Testing a 2-RDM bound against second-order perturbation theory: 8 electrons in 8 orbitals of acetylene beside the methyl cation, 2.20 Å apart

Acetylene beside the methyl cation, stacked in parallel 2.20 Å apart (atoms 1 to 4 are the first one's). Its heavy atoms lie in the yz plane. Bond lengths in Å: C1–C2 1.19; C1–H3, C2–H4 1.05. We keep 8 electrons in 8 localized RHF/cc-pVDZ orbitals, and freeze the other 14. Filled in the mean field: 1 = σ(C1–H3), 2 = σ(C2–H4), 3 = p(C1) + p(C2) − pz(C5), 4 = πx(C1–C2). Empty: 5 = p(C5), 6 = π*(C1–C2), 7 = σ*(C1–H3), 8 = σ*(C2–H4).

H = Σ h_pq E_pq + ½ Σ (pq|rs)(E_pq E_rs − δ_qr E_ps), where E_pq = a_p†a_q + b_p†b_q, and a and b annihilate up and down electrons. Our bounds are for this finite model, defined by these rounded integrals, with h_pq = h_qp, (pq|rs) = (qp|rs) = (rs|pq) and all others zero. Repulsion integrals under 8 were replaced by their mean field. All energies are in millihartree.
h11 = −3589, h22 = −3589, h33 = −3408, h44 = −3470, h55 = −2299, h66 = −3215, h77 = −2522, h88 = −2522, h12 = 30, h13 = 23, h15 = 17, h17 = −376, h18 = −12, h23 = 23, h25 = 17, h27 = −12, h28 = −376, h35 = −456, h57 = −17, h58 = −17, h78 = −21
(11|11) = 719, (11|22) = 217, (11|33) = 359, (11|44) = 384, (11|55) = 248, (11|66) = 419, (11|77) = 666, (11|88) = 206, (22|22) = 719, (22|33) = 359, (22|44) = 384, (22|55) = 248, (22|66) = 418, (22|77) = 206, (22|88) = 666, (33|33) = 464, (33|44) = 421, (33|55) = 357, (33|66) = 423, (33|77) = 339, (33|88) = 339, (44|44) = 491, (44|55) = 276, (44|66) = 490, (44|77) = 362, (44|88) = 363, (55|55) = 536, (55|66) = 275, (55|77) = 236, (55|88) = 236, (66|66) = 518, (66|77) = 393, (66|88) = 393, (77|77) = 684, (77|88) = 196, (88|88) = 684
(13|13) = 16, (14|14) = 19, (16|16) = 35, (17|17) = 154, (23|23) = 16, (24|24) = 19, (26|26) = 35, (28|28) = 154, (34|34) = 20, (35|35) = 83, (36|36) = 12, (37|37) = 10, (38|38) = 10, (46|46) = 137, (47|47) = 12, (48|48) = 12, (67|67) = 21, (68|68) = 21
(11|15) = −17, (11|17) = 24, (11|18) = 12, (11|28) = 34, (11|35) = 66, (11|46) = 127, (22|17) = 34, (22|25) = −17, (22|27) = 12, (22|28) = 24, (22|35) = 66, (22|46) = −127, (33|17) = 72, (33|28) = 72, (33|35) = 49, (44|17) = 81, (44|28) = 81, (44|35) = 84, (55|13) = −10, (55|17) = 33, (55|23) = −10, (55|28) = 33, (55|35) = −94, (66|17) = 91, (66|28) = 91, (66|35) = 88, (77|15) = −15, (77|17) = −22, (77|18) = 12, (77|28) = 32, (77|35) = 62, (77|46) = 118, (88|17) = 32, (88|25) = −15, (88|27) = 12, (88|28) = −22, (88|35) = 62, (88|46) = −118
(13|15) = 8, (13|37) = 11, (14|16) = 24, (14|47) = 13, (14|67) = 17, (16|26) = −9, (16|47) = 17, (16|67) = 24, (17|28) = 10, (17|35) = 25, (17|46) = 36, (23|25) = 8, (23|38) = 11, (24|26) = −24, (24|48) = 13, (24|68) = −17, (26|48) = −17, (26|68) = 24, (28|35) = 25, (28|46) = −36, (34|45) = 8, (47|67) = 16, (48|68) = −16

To see why a bound on the energy E of the lowest singlet is loose, we weaken the correlation. Let F = Σ ε_p n_p, where ε is the diagonal of the Fock matrix, and replace H by F + λ(H − F). Does the bound get the energy right to second order in λ, and which conditions make it do so? The variational 2-RDM (two-electron reduced density matrix) lower bound, or bootstrap, is a semidefinite program. Its unknowns are the one- and two-body moments (expectation values), and it minimizes ⟨H⟩ under conditions that the true state meets. The moments that it finds, the minimizer, need not be those of any state. They can be taken real, and averaged over spin rotations and the changes of orbitals' signs that leave H unchanged. We start with the sum rules ⟨N⟩ = 8, ⟨E_pq N⟩ = 8⟨E_pq⟩ and ⟨S²⟩ = 0, and with ⟨O†O⟩ ≥ 0 for every O that removes two electrons (the P condition), adds two (Q) or moves one (G). At each step we try further conditions, shortlist them by their results, and from that list keep the cheapest that gains at least two thirds as much as the best, as λ → 0 when we aim at weak coupling and otherwise at λ = 1. But if we aim at weak coupling and some get the second order right, we keep the cheapest of those.

For orbital 1, say, α1 = a1†a1, β1 = b1†b1, α1′ = 1 − α1, n1 = E11, m1 = 2 − n1, S1 is its spin, and z1, s1 and d1 project on zero, single and double occupation. A configuration lists the number of electrons in each orbital. The upper bound comes from a trial state, here the lowest singlet eigenvector, at −17468.303. Its main configurations, with their weights rounded down, are 22220000 94.1%, 22200200 2.6%, 22022000 0.92%, 02220020 0.58%, 20220002 0.57%, 22121000 0.31%. Numbers are computed in floating point unless they are called proved. Proved bounds are rounded outwards. Unproved energies and gains can be off by 1 in their last digit, as we round them so that they add up. Working uses the printed numbers, an expectation value given without working uses the unrounded moments, and a 0 may be a small number rounded.

The ε_p = h_pp + Σ_i [2(pp|ii) − (pi|pi)], summed over filled i, are −985, −985, −718, −659, −124, 66, 448 and 450. The mean-field determinant has ⟨H⟩ = −17403.
Second-order perturbation theory lowers the energy by λ² times the sum over excitations of a squared matrix element divided by the rise in F. That is 137²/1450 ≈ 12.94 for 44→66, 154²/2866 ≈ 8.27 for 11→77, 154²/2870 ≈ 8.26 for 22→88, 83²/1188 ≈ 5.80 for 33→55, 4(17² − 17·36 + 36²)/2158 ≈ 1.80 for 14→67, 4(17² − (−17)·(−36) + 36²)/2160 ≈ 1.80 for 24→68, 4·25²/2027 ≈ 1.23 for 13→57, 4·25²/2029 ≈ 1.23 for 23→58 and 1.70 for the rest, which add up to 43.03.

At λ = 1, ½ and ¼, the lowest singlet's energy less the determinant's, divided by λ², is −65.303, −51.455 and −46.802. The gaps that P, Q and G leave, divided by λ², are 5.773, 3.590 and 2.935. Their limit as λ → 0 comes from another semidefinite program, for the first- and second-order changes in the moments, and is 2.470. It isn't zero, so P, Q and G get even the second-order energy wrong.

Step 1. We aim at weak coupling, and look at λ = ¼, with the lowest eigenvector there as the trial state. We show a few of the moments, rounded, in units of 10⁻⁶. We mostly pick ones that differ a lot from the trial state's, or that a test below depends on.
moment | meaning | trial state | minimizer
z3 | orbital 3 empty | 347 | 382
m3n6 | holes in orbital 3 times electrons in π*(C1–C2) | 18 | 1428
n5n6 | electrons in p(C5) times electrons in π*(C1–C2) | 1 | 1478
S3·S4 | spin correlation of orbital 3 and πx(C1–C2) | 0 | 59
S3·S5 | spin correlation of orbital 3 and p(C5) | −66 | −63
E64² | a pair from πx(C1–C2) to π*(C1–C2) | −53104 | −54959
E71² | a pair from σ(C1–H3) to σ*(C1–H3) | −29145 | −30658
Against the trial state, the minimizer changes the terms of H that move no electrons by +0.187. Among the others, it saves most on moving a pair from πx(C1–C2) to π*(C1–C2) (−0.064), then a pair from σ(C1–H3) to σ*(C1–H3) (−0.058), then a pair from σ(C2–H4) to σ*(C2–H4) (−0.058).
With K = n5 + n6 + n7 + n8 electrons excited, ⟨K(K − 1)⟩/⟨K⟩ would be 1 for double excitations alone. It is 1.00 in the trial state and 2.43 in the minimizer, whose excitations come in larger bunches.

To leading order, a double excitation's probability is the square of its amplitude, the moment that moves two electrons from given filled to given empty spin orbitals. So the sum of those squares, divided by half the number of excited electrons, should be at most 1 to that order. It is 0.997 in the trial state and 1.077 in the minimizer, which gets more amplitude than it pays for in excited electrons.

To find the numbered tests, we scan thousands of simple inequalities at the minimizer, and pick a few that it breaks, favouring short ones with a large estimated gain.

(1) W = 3 S3·S5 − S3·S4 vanishes unless orbital 3 has an unpaired electron. If only orbital 5 has one too, W ≥ −9/4, and if only 4 has, W ≥ −¼. If both have, W is ½ in the quartet and −½ ± ½√13 in the doublets. So, rounding down, W ≥ −(19/8) s3.
⟨(19/8) s3 + 3 S3·S5 − S3·S4⟩ = (19/8)(59) + 3(−63) − 59 ≈ −108, which is impossible. The trial state gives 11.1.

(2) X = β3′ + α5 − α3′ takes integer values, so X(X − 1) ≥ 0.
⟨½X(X − 1)⟩ = ⟨α3′ − α3′β3′ − α3′α5 + β3′α5⟩ = 411 − 382 − 407 + 365 = −13, which is impossible. The trial state gives 0.

Erdahl's T1 condition is ⟨O†O + OO†⟩ ≥ 0 for any sum O of products of three annihilators. The three-body terms cancel. T2 is like T1, but for products of a creator followed by two annihilators. T2′ extends T2 by letting each of its two squares add its own single annihilators, on any of the same orbitals, to O. Braces limit O to some orbitals. Three sets in braces give the orbitals for each of O's three factors. Doublet or quartet limits O to that spin. We can ask that a few orbitals have a positive reduced density matrix, with only the electron numbers and spins that the other orbitals can complete. Its higher moments are new unknowns, shared with any other condition on those orbitals.
A condition's cost is its number of Lagrange multipliers: one for an equation or inequality, and r(r + 1)/2 for each spin block with r rows, which makes 6304 for P, Q and G.
Several candidates are chosen in advance, with each factor on all the filled or all the empty orbitals. They include two blocks of T2′ that we already expect, together, to get the second order right. To search for good orbitals for another condition, we estimate the gains of many choices at the λ that we look at, solve with up to three of the most promising, and list the best at that λ. Other candidates may just take the orbitals of a numbered test. In all we solve with 17 conditions, and list 13.
condition | cost | gap/λ² at 1 | at ½ | at ¼ | as λ → 0
(1) alone | 1 | 5.725 | 3.541 | 2.895 | 2.436
density matrix of {3,5} | 15 | 5.687 | 3.500 | 2.842 | 2.377
quartet T1 | 1596 | 5.301 | 3.416 | 2.837 | 2.415
T1 on {1,2,3,4}{1,2,3,4}{5,6,7,8} | 2380 | 3.077 | 1.424 | 1.092 | 0.969
T2 on {1,2,3,4}†{5,6,7,8}{5,6,7,8} | 2380 | 5.773 | 3.590 | 2.935 | 2.470
T2′ on {2,4,6,8}†{2,4,8}{2,6,8} | 2380 | 4.011 | 2.245 | 1.755 | 1.421
T2 on {1,4,6,7} | 2380 | 4.170 | 2.363 | 1.829 | 1.453
quartet T2 on {1,4,6,7,8}†{1,4,6,7,8}{2,4,6,7,8} | 2850 | 2.706 | 1.337 | 0.939 | 0.686
T2′ on {1,2,3,4}†{5,6,7,8}{5,6,7,8} | 3540 | 3.672 | 1.534 | 1.003 | 0.681
T2′ on {5,6,7,8}†{1,2,3,4}{1,2,3,4} | 3540 | 3.609 | 1.474 | 0.897 | 0.502
T2′ on {1,4,6,7,8}†{1,4,6}{1,6,7} | 3705 | 3.873 | 2.187 | 1.711 | 1.387
T2′ on {1,2,3,4}†{5,6,7,8}{5,6,7,8} plus T2′ on {5,6,7,8}†{1,2,3,4}{1,2,3,4} | 7080 | 2.999 | 0.949 | 0.390 | 0.000
T2 on {1,2,3,4}†{1,2,3,4}{5,6,7,8} | 10336 | 2.877 | 1.049 | 0.705 | 0.592
The cheapest that gets the second order right, to these digits, is T2′ on {1,2,3,4}†{5,6,7,8}{5,6,7,8} plus T2′ on {5,6,7,8}†{1,2,3,4}{1,2,3,4}. We keep T2′ on {1,2,3,4}†{5,6,7,8}{5,6,7,8} plus T2′ on {5,6,7,8}†{1,2,3,4}{1,2,3,4}.

Step 2. We aim at full strength, and look at λ = 1. The unit is now 10⁻⁴.
moment | meaning | trial state | minimizer
d8 | σ*(C2–H4) doubly occupied | 62 | 71
m4n5 | holes in πx(C1–C2) times electrons in p(C5) | 16 | 417
n5n6 | electrons in p(C5) times electrons in π*(C1–C2) | 17 | 470
S7·S8 | spin correlation of σ*(C1–H3) and σ*(C2–H4) | 0 | 16
E64 | an electron from πx(C1–C2) to π*(C1–C2) | 0 | −1
Against the trial state, the minimizer changes the terms of H that move no electrons by +5.21. Among the others, it saves most on moving an electron from πx(C1–C2) to π*(C1–C2) (−0.90), then a pair from σ(C1–H3) to π*(C1–C2) (−0.74), then a pair from σ(C2–H4) to π*(C1–C2) (−0.74).
⟨K(K − 1)⟩/⟨K⟩ is 2.32, against 1.05 in the trial state.

(3) The spin of σ*(C1–H3) can couple to σ*(C2–H4) only while that holds one electron, and S7·S8 is −¾ in a singlet and ¼ in a triplet. So S7·S8 ≤ ¼ s8.
⟨¼ s8 − S7·S8⟩ = ¼(23) − 16 = −10.25, which is impossible. The trial state gives 6.8.

(4) X = α3′ + β3′ + α4′ − α5 − β5 takes integer values, so X(X − 1) ≥ 0.
⟨½X(X − 1)⟩ = ⟨α5 + β5 + α3′β3′ + α3′α4′ + β3′α4′ − α3′α5 − β3′α5 − α3′β5 − β3′β5 − α4′α5 − α4′β5 + α5β5⟩ = 138 + 138 + 111 + 83 + 76 − 135 − 108 − 108 − 135 − 109 − 99 + 108 = −40, which is impossible. The trial state gives 1.2.

We solve with 10 conditions, and list 7.
condition | cost | gap/λ² at 1 | at ½ | at ¼ | as λ → 0
(3) for every choice of orbitals | 56 | 2.936 | 0.925 | 0.384 | 0.000
density matrix of {3,4,5} | 105 | 2.715 | 0.844 | 0.347 | 0.000
density matrix of {1,4,6,7} | 945 | 2.106 | 0.665 | 0.275 | 0.000
T1 on {1,2,3,4}{1,2,3,4}{5,6,7,8} | 2380 | 2.052 | 0.576 | 0.235 | 0.000
quartet T2 on {1,4,6,7,8}†{1,4,5,6,7}{3,4,5,6,7} | 2850 | 2.113 | 0.678 | 0.282 | 0.000
doublet T2 on {1,2,4,6,7,8}†{1,4,6}{1,4,6,7} | 4095 | 2.131 | 0.712 | 0.300 | 0.000
T2 on {5,6,7,8}†{1,2,3,4}{5,6,7,8} | 10336 | 2.461 | 0.727 | 0.298 | 0.000
We keep the density matrix of {1,4,6,7}.

Step 3. We aim at full strength, and look at λ = 1.
moment | meaning | trial state | minimizer
m2m4 | holes in σ(C2–H4) times holes in πx(C1–C2) | 26 | 106
m3n6 | holes in orbital 3 times electrons in π*(C1–C2) | 20 | 421
n5n6 | electrons in p(C5) times electrons in π*(C1–C2) | 17 | 469
S5·S8 | spin correlation of p(C5) and σ*(C2–H4) | 0 | 13
E62² | a pair from σ(C2–H4) to π*(C1–C2) | −338 | −546
Against the trial state, the minimizer changes the terms of H that move no electrons by +3.48. Among the others, it saves most on moving a pair from σ(C2–H4) to π*(C1–C2) (−0.73), then a pair from orbital 3 to p(C5) (−0.62), then two electrons from σ(C2–H4) and πx(C1–C2) to π*(C1–C2) and σ*(C2–H4) (−0.61).
⟨K(K − 1)⟩/⟨K⟩ is 2.32, against 1.05 in the trial state.

(5) The spin of p(C5) can couple to σ*(C2–H4) only while that holds one electron. So S5·S8 ≤ ¼ s8.
⟨¼ s8 − S5·S8⟩ = ¼(21) − 13 = −7.75, which is impossible. The trial state gives 7.

(6) This tests the amplitude for moving two electrons from σ(C2–H4) and π*(C1–C2) to πx(C1–C2) and σ*(C2–H4) with the T2 operators u = a4†a2a8, v = b2†b4a8 and w = b6†a8b8, writing (u,v) for ⟨u†v + vu†⟩.
(u,u) = ⟨α2α4′α8 + α2′α4α8′⟩ = ⟨α2′ − α2′α4′ − α2′α8 + α4′α8⟩ = 88 − 25 − 80 + 12 = −5, which is already impossible
(v,v) = ⟨β2′β4α8 + β2β4′α8′⟩ = ⟨β4′ − β2′β4′ + β2′α8 − β4′α8⟩ = 302 − 25 + 73 − 11 = 339
(w,w) = ⟨β6′α8β8 + β6α8′β8′⟩ = ⟨β6 − β6α8 − β6β8 + α8β8⟩ = 316 − 23 − 15 + 70 = 348
(u,v) = ⟨a4†b4†b2a2⟩ = 49
(u,w) = ⟨−a4†b8†b6a2⟩ = −53
(v,w) = ⟨−b2†b8†b6b4⟩ = −2
For O = 6u − v + w, (O,O) = 36(−5) + 339 + 348 − 12(49) + 12(−53) − 2(−2) = −713, which is impossible. The trial state gives 164.

We solve with 10 conditions, and list 7.
condition | cost | gap/λ² at 1 | at ½ | at ¼ | as λ → 0
density matrix of {5,8} | 15 | 2.089 | 0.662 | 0.274 | 0.000
density matrix of {2,4,6,8} | 945 | 1.332 | 0.418 | 0.172 | 0.000
T2 on {2,4,6,8} | 2380 | 1.506 | 0.493 | 0.207 | 0.000
T1 on {2,4,5}{1,4,5,6,8}{1,2,3,4,6,8} | 4412 | 1.050 | 0.312 | 0.129 | 0.000
T2 on {1,2,4,5,6,7,8}†{2,4,6,8}{2,4,6,8} | 7231 | 1.203 | 0.367 | 0.152 | 0.000
T2 on {1,2,3,4}†{1,2,3,4}{5,6,7,8} | 10336 | 1.629 | 0.484 | 0.194 | 0.000
T2 on {5,6,7,8}†{1,2,3,4}{5,6,7,8} | 10336 | 1.778 | 0.547 | 0.224 | 0.000
We keep the density matrix of {2,4,6,8}.

Step 4. We aim at full strength, and look at λ = 1.
moment | meaning | trial state | minimizer
m3n6 | holes in orbital 3 times electrons in π*(C1–C2) | 20 | 482
m4n6 | holes in πx(C1–C2) times electrons in π*(C1–C2) | 1146 | 1165
n5n6 | electrons in p(C5) times electrons in π*(C1–C2) | 17 | 477
E53² | a pair from orbital 3 to p(C5) | −1956 | −2029
E64² | a pair from πx(C1–C2) to π*(C1–C2) | −3278 | −3281
Against the trial state, the minimizer changes the terms of H that move no electrons by +2.02. Among the others, it saves most on moving a pair from orbital 3 to p(C5) (−0.61), then two electrons from σ(C1–H3) and orbital 3 to p(C5) and σ*(C1–H3) (−0.27), then two electrons from σ(C2–H4) and orbital 3 to p(C5) and σ*(C2–H4) (−0.26).
⟨K(K − 1)⟩/⟨K⟩ is 2.23, against 1.05 in the trial state.

(7) X = α4′ + β4′ + α5 − α6 − β6 takes integer values, so X(X − 1) ≥ 0.
⟨½X(X − 1)⟩ = ⟨α6 + β6 + α4′β4′ + α4′α5 + β4′α5 − α4′α6 − β4′α6 − α4′β6 − β4′β6 − α5α6 − α5β6 + α6β6⟩ = 308 + 308 + 282 + 95 + 94 − 292 − 291 − 291 − 292 − 119 − 120 + 293 = −25, which is impossible. The trial state gives 22.3. Mixing in 25/47.3 ≈ 53% of the trial state would repair it, so alone it can close at most that much of the gap.

(8) This tests the amplitude for moving a pair from πx(C1–C2) to π*(C1–C2) with the T2 operators u = b5†a6b6 and v = b5†a4b4.
(u,u) = ⟨β5′α6β6 + β5α6′β6′⟩ = ⟨β5 − β5α6 − β5β6 + α6β6⟩ = 134 − 120 − 119 + 293 = 188
(v,v) = ⟨α4β4β5′ + α4′β4′β5⟩ = ⟨1 − α4′ − β4′ − β5 + α4′β4′ + α4′β5 + β4′β5⟩ = 10000 − 298 − 298 − 134 + 282 + 94 + 95 = 9741
(u,v) = ⟨a6†b6†b4a4⟩ = −1640
For O = 6u + v, (O,O) = 36(188) + 9741 + 12(−1640) = −3171, which is impossible. The trial state gives 4296.

condition | cost | gap/λ² at 1 | at ½ | at ¼ | as λ → 0
(7) alone | 1 | 1.275 | 0.391 | 0.158 | 0.000
(8) with any coefficients | 3 | 1.282 | 0.398 | 0.163 | 0.000
density matrices of {3,4,5}, {3,4,6}, {3,5,6} and {4,5,6} | 420 | 1.076 | 0.278 | 0.103 | 0.000
T1 on {1,2,3,4}{5,6,7,8}{5,6,7,8} | 2380 | 1.109 | 0.327 | 0.129 | 0.000
T1 on {1,2,3,4}{1,2,3,4}{5,6,7,8} | 2380 | 1.115 | 0.327 | 0.130 | 0.000
T2′ on {3,4,5,6} | 2928 | 1.077 | 0.287 | 0.109 | 0.000
T2 on {5,6,7,8}†{1,2,3,4}{5,6,7,8} | 10336 | 1.121 | 0.340 | 0.136 | 0.000
all of T1 | 15792 | 0.603 | 0.152 | 0.061 | 0.000
We keep all of T1.

At λ = 1 the gap is now 0.603, and the error in the second-order energy has gone from 2.470 to 0.000. Leaving out each addition in turn would lose 0.148, 0.023, 0.023 and 0.729 at λ = 1. For comparison, P, Q and G would leave 0.837 with all of T1 at a cost of 15792, or 0.066 with all of T2′ at a cost of 164856.

For the conditions that we kept, the Lagrange multipliers write H as a constant plus terms with nonnegative expectation values (a sum-of-squares certificate, too long to print). Rounding them and the trial state, checking in exact arithmetic and rounding the result outwards proves −17468.906 ≤ E ≤ −17468.302.
Evaluating the certificate in the trial state shows where the remaining gap is, rounded so as to add up: 0.026 in P, 0.009 in Q, 0.271 in G, 0.058 in T2′ on {1,2,3,4}†{5,6,7,8}{5,6,7,8} plus T2′ on {5,6,7,8}†{1,2,3,4}{1,2,3,4}, 0.013 in the density matrix of {1,4,6,7}, 0.013 in the density matrix of {2,4,6,8} and 0.213 in all of T1.